A quantum Hall bilayer at total filling 2/3 of bilayer graphene's N = 2 Landau level, with softened Coulomb repulsion

Spin-polarized electrons, half in each of two infinite planes, are confined to bilayer graphene's N = 2 Landau level, at total filling ν = 2/3, with no tunnelling. Lengths are in magnetic lengths ℓ, and energies in e²/ℓ. The Coulomb law is softened over a length 1.5. The pair potential is v(r) = 1/√(r² + 2.25), with transform v̂(k) = 2π exp(−1.5k)/k. The level's form factor is F = 1 − (1/2)x + (1/16)x², with x = k². Between the layers it is v_o = v(√(r² + d²)), for separations d = 0.4, 1.5 and 5. We bound ε, the least interaction energy per particle less the uniform mean field, in this projected model.

Bounds are rounded outwards: lower ones and their terms down, and upper ones (the trial states' energies) up. Gaps and percentages come from the printed numbers.

A particle has on average aₘ ≥ 0 partners of relative angular momentum m in its own layer, and bₘ ≥ 0 in the other. The guiding centres Rⱼ have three nonnegative structure factors s = ⟨|Σⱼσⱼ exp(ik·Rⱼ)|²⟩/N, averaged over angles. In s₊, σ = 1 and the mean density's peak is removed; in s₋, σ = ±1 by layer; and in sₓ, σ flips the layer. With [f] = ∫s f exp(−x/2) dx, x = k² and Laguerre's Lₘ(x),

aₘ = 2/3 − 2(−1)ᵐ + ([Lₘ]₊ + [Lₘ]₋)/2, bₘ = 2/3 + ([Lₘ]₊ − [Lₘ]₋)/2, [Lₘ]ₓ = (−1)ᵐ(2 − bₘ).

The last relation holds because swapping a pair's labels is, by the statistics, swapping its positions. Likewise aₘ = 0 for even m. With U_± = F²(v̂ ± v̂_o)/(8π), ε = ε₀ + ([U₊]₊ + [U₋]₋)/2, where ε₀ = −½∫(U₊ + U₋) exp(−x/2) dx = −0.20061, rounded down. Since s ≥ 0, any W ≤ U has [W] ≤ [U], and any Y ≥ 0 has [Y] ≥ 0. A certificate is a W whose moment the constraints bound from below. Interval arithmetic proves each inequality for all x > 0.

d = 0.4. No short certificate was found that gains much.

d = 1.5.
W₊ = 0.0020065L₀ + 0.000915L₁ + 0.000369L₂ + 0.000033L₃ = 0.0033235 − 0.001752x + 0.000468x²/2 − 0.000033x³/6 ≤ U₊
W₋ = 0.0018475L₀ + 0.000915L₁ + 0.00035L₂ + 0.000033L₃ = 0.0031455 − 0.001714x + 0.000449x²/2 − 0.000033x³/6 ≤ U₋
Y = 0.000001L₀ ≥ 0

x | 0.5 | 1 | 2.4 | 2.8 | 4 | 7.7 | 9.2 | 15
U₊ | 0.1180 | 0.0271 | 0.0006 | 0.0001 | 0 | 0.0012 | 0.0029 | 0.0121
W₊ | 0.0025 | 0.0018 | 0.0004 | 0.0001 | −0.0003 | 0.0012 | 0.0027 | 0.0111
U₋ | 0.0255 | 0.0082 | 0.0002 | 0.0001 | 0 | 0.0008 | 0.0021 | 0.0101
W₋ | 0.0023 | 0.0017 | 0.0002 | −0.00001 | −0.0005 | 0.0007 | 0.0021 | 0.0094
Y | 1×10⁻⁶ | 1×10⁻⁶ | 1×10⁻⁶ | 1×10⁻⁶ | 1×10⁻⁶ | 1×10⁻⁶ | 1×10⁻⁶ | 1×10⁻⁶

So [W₊]₊ + [W₋]₋ − [Y]ₓ = 0.005352 − 0.006647ν + 0.00016b₀ + 0.00183a₁ + 0.000019b₂ + 0.000066a₃, and ε ≥ −0.20061 + 0.00046 = −0.20015.

d = 5.
W₊ = 0.0024555L₀ + 0.00119L₁ + 0.0004505L₂ + 0.0000495L₃ = 0.0041455 − 0.0022395x + 0.000599x²/2 − 0.0000495x³/6 ≤ U₊
W₋ = W₊ ≤ U₋
Y = 0.000001L₀ ≥ 0

x | 0.5 | 1 | 2.5 | 3 | 4 | 7 | 9.4 | 9.5
U₊ | 0.07692 | 0.01808 | 0.00029 | 0.00004 | 0 | 0.00057 | 0.00273 | 0.00285
W₊ | 0.00310 | 0.00220 | 0.00029 | −0.00010 | −0.00055 | 0.00031 | 0.00271 | 0.00283
U₋ | 0.06659 | 0.01722 | 0.00029 | 0.00004 | 0 | 0.00057 | 0.00273 | 0.00285
Y | 1×10⁻⁶ | 1×10⁻⁶ | 1×10⁻⁶ | 1×10⁻⁶ | 1×10⁻⁶ | 1×10⁻⁶ | 1×10⁻⁶ | 1×10⁻⁶

So [W₊]₊ + [W₋]₋ − [Y]ₓ = 0.006664 − 0.008291ν + 0.000001b₀ + 0.00238a₁ + 0.000099a₃, and ε ≥ −0.20061 + 0.00056 = −0.20005.

Upper bounds come from Hartree–Fock states. In a coherent one every electron is in the layers' even superposition, and in a staggered one each layer has its own shifted copy of the pattern.

State | d = 0.4 | d = 1.5 | d = 5
coherent uniform occupation | −0.1326 | −0.1226 | −0.0960
coherent stripes | −0.1865 (period 5.2) | −0.1732 (period 5.3) | −0.1364 (period 5.4)
coherent triangular Wigner crystal | −0.1919 (of holes) | −0.1779 (of holes) | −0.1399 (of holes)
coherent triangular crystal of 2-particle bubbles | −0.1897 (of holes) | −0.1763 (of holes) | −0.1388 (of holes)
coherent triangular crystal of 3-particle bubbles | −0.1832 (of holes) | −0.1710 (of holes) | −0.1353 (of holes)
coherent triangular crystal of 4-particle bubbles | −0.1742 (of holes) | −0.1633 (of holes) | −0.1304 (of holes)
staggered stripes | −0.1853 (period 9.8) | −0.1772 (period 5.9) | −0.1753 (period 5.3)
staggered triangular Wigner crystal | −0.1863 | −0.1862 | −0.1862
staggered square Wigner crystal | −0.1863 | −0.1862 | −0.1860
staggered square crystal of 2-particle bubbles | −0.1872 | −0.1839 | −0.1799

Optimized lower bounds follow, first from the pair constraints up to a given m, and last with one group of them left out.

Constraints | d = 0.4 | d = 1.5 | d = 5 | Time
s ≥ 0 alone | −0.2007 | −0.2007 | −0.2007 | –
m ≤ 1 | −0.2007 | −0.2006 | −0.2006 | 0.09 s
m ≤ 3 | −0.2006 | −0.2002 | −0.2001 | 0.1 s
m ≤ 5 | −0.2006 | −0.2002 | −0.2001 | 0.1 s
m ≤ 7 | −0.2006 | −0.2002 | −0.2001 | 0.3 s
m ≤ 11 | −0.2005 | −0.2002 | −0.2000 | 0.4 s
m ≤ 15 | −0.2005 | −0.2001 | −0.2000 | 0.4 s
m ≤ 19 | −0.2005 | −0.2001 | −0.2000 | 0.6 s
m ≤ 19 without the statistics' zeros | −0.2005 | −0.2002 | −0.2001 | –
m ≤ 18 without aₘ ≥ 0 | −0.2007 | −0.2006 | −0.2006 | –
m ≤ 19 without bₘ ≥ 0 | −0.2006 | −0.2002 | −0.2000 | –
m ≤ 19 without sₓ ≥ 0 | −0.2005 | −0.2001 | −0.2000 | –

With gaps relative to the best trial energy:
At d = 0.4, −0.2005 ≤ ε ≤ −0.1919 (4.5%).
At d = 1.5, −0.2001 ≤ ε ≤ −0.1862 (7.5%).
At d = 5, −0.2000 ≤ ε ≤ −0.1862 (7.4%).

The first amplitudes at the relaxations' optima are uncertified, and 0 means under 0.0005. They're left out for d = 0.4.

m | 0 | 1 | 2 | 3 | 4 | 5 | 6 | 7
pseudopotential Vₘ in a layer | 0.373 | 0.323 | 0.284 | 0.254 | 0.230 | 0.211 | 0.196 | 0.183
d = 1.5, Vₘ across | 0.316 | 0.281 | 0.253 | 0.231 | 0.213 | 0.198 | 0.185 | 0.174
d = 1.5, aₘ | 0 | 0 | 0 | 0.41 | 0 | 4.86 | 0 | 0.96
d = 1.5, bₘ | 0 | 1.85 | 0.03 | 1.98 | 0.19 | 0 | 0 | 0.44
d = 5, Vₘ across | 0.171 | 0.163 | 0.156 | 0.150 | 0.144 | 0.139 | 0.135 | 0.130
d = 5, aₘ | 0 | 0 | 0 | 0.40 | 0 | 4.88 | 0 | 1.01
d = 5, bₘ | 0 | 1.28 | 2.20 | 0 | 0 | 0 | 0 | 0.33